Borromean windows of AAAAB and its parts, in hollow wells

Particles move in the three-dimensional continuum at zero total momentum, with H = Σkᵢpᵢ² + gΣxᵢⱼ v(rᵢⱼ), p = −i∇ and v(r) = −r exp(−r). Here k = ħ²/2m is 1/5 for A and 1 for B, and x is 0 for AA and 1 for AB. Like particles are bosons. For AAB, AAAB and AAAAB, numbered as written, bound the critical g above which H has negative spectrum. Which can be bound while none of their parts is?

Bounds are rounded outwards (lower ones down, upper ones up), which can only narrow a proved window. The table's ratios come from the printed bounds, and are also rounded outwards.

Counting nodes at zero energy shows that p² + gv first binds at g₀ ∈ [0.67668, 0.67669]. So a pair binds at g₀(kᵢ + kⱼ)/x, which is in [0.8120, 0.8121] for AB.
If the kinetic energy T is at least Σaᵢⱼpᵢⱼ², with each pᵢⱼ conjugate to rᵢⱼ, then H ≥ 0 for g ≤ g₀ min(a/x). The naive shares (kᵢ + kⱼ)/(number of bodies − 1) drop each pair's overall motion, and Hall and Post's (kᵢ + kⱼ)(mᵢ + mⱼ)/Σm do not. Better still, take a simplex with squared edges Dᵢⱼ, put (Dⱼₗ − Dᵢₗ)/2Dᵢⱼ of each spectator's pₗ into pᵢⱼ, match T whenever pᵢ = −pⱼ and the rest vanish, and tune D until a is nearly proportional to x. Shares and their equations are exact rationals, used unrounded, and decimals of a/x are rounded down. In the other direction, a trial state has negative energy above g = ⟨T⟩/⟨−Σxv⟩.

AAB. For AB, the naive a/x = 3/5 gives 0.4060, and Hall and Post's 0.6545 gives 0.4428. Edges D₁₂ = 24 and D₁₃ = 26 give p₁₂ = (p₁ − p₂)/2 and p₁₃ = (p₁ − p₃)/2 + (1/26)p₂. Matching needs
a₁₂ + 0.4260 a₁₃ ≈ 0.4
(1/4) a₁₂ + 1.2899 a₁₃ ≈ 1.2
so T = 0.004 p₁₂² + 0.9295 (p₁₃² + p₂₃²). Now a/x ≥ 0.9295, and nothing binds up to 0.6289. A Gaussian with ⟨r²⟩ ≈ (30.1, 32.5) has ⟨T⟩ ≤ 0.1292 and ⟨Σxv⟩ ≤ −0.1390, so its energy is negative from g = 0.9295.

AAAB. For AB, the naive a/x = 2/5 gives 0.2706, and Hall and Post's 9/20 gives 0.3045. Edges D₁₂ = 300 and D₁₄ = 301 give p₁₂ = (p₁ − p₂)/2 and p₁₄ = (p₁ − p₄)/2 + (1/602)(p₂ + p₃). Matching needs
(3/2) a₁₂ + 0.4967 a₁₄ ≈ 0.4
(1/2) a₁₂ + 1.5033 a₁₄ ≈ 1.2
so T ≈ 0.002647 (p₁₂² + p₁₃² + p₂₃²) + 0.7973 (p₁₄² + p₂₄² + p₃₄²). Now a/x ≥ 0.7973, and nothing binds up to 0.5395. A Gaussian with ⟨r²⟩ ≈ (32.5, 32.5) has ⟨T⟩ ≤ 0.1664 and ⟨Σxv⟩ ≤ −0.2085, so its energy is negative from g = 0.7981.

AAAAB. For AB, the naive a/x = 3/10 gives 0.2030, and Hall and Post's 12/35 gives 0.2320. Edges D₁₂ = 39 and D₁₅ = 37 give p₁₂ = (p₁ − p₂)/2 and p₁₅ = (p₁ − p₅)/2 − (1/37)(p₂ + p₃ + p₄). Matching needs
2 a₁₂ + 0.5555 a₁₅ ≈ 0.4
(3/4) a₁₂ + 1.6711 a₁₅ ≈ 1.2
so T ≈ 0.0006242 (p₁₂² + p₁₃² + p₁₄² + p₂₃² + p₂₄² + p₃₄²) + 0.7178 (p₁₅² + p₂₅² + p₃₅² + p₄₅²). Now a/x ≥ 0.7178, and nothing binds up to 0.4857. A Gaussian with ⟨r²⟩ ≈ (34.3, 32.5) has ⟨T⟩ ≤ 0.1993 and ⟨Σxv⟩ ≤ −0.2781, so its energy is negative from g = 0.7167.

Sums of correlated Gaussians (their number and time in brackets) give upper bounds. The last column is the critical g relative to the g at which one of the cluster's pairs first binds, so it is at most 1.
cluster | critical g ≥ | ≤, small basis | ≤, large basis | ratio
AAB | 0.6289 | 0.7339 (8, 0.1 s) | 0.7318 (32, 1.0 s) | [0.774, 0.902]
AAAB | 0.5395 | 0.6637 (6, 0.2 s) | 0.6614 (28, 4.3 s) | [0.664, 0.815]
AAAAB | 0.4857 | 0.6110 (6, 1 s) | 0.6097 (28, 24 s) | [0.598, 0.751]
AAB is bound with no bound part for 0.7318 < g ≤ 0.8120. AAAB has negative spectrum before any pair does, but AAB is only excluded up to 0.6289, so which of them binds first is undecided. AAAAB has negative spectrum before any pair does, but AAAB is only excluded up to 0.5395, so which of them binds first is undecided.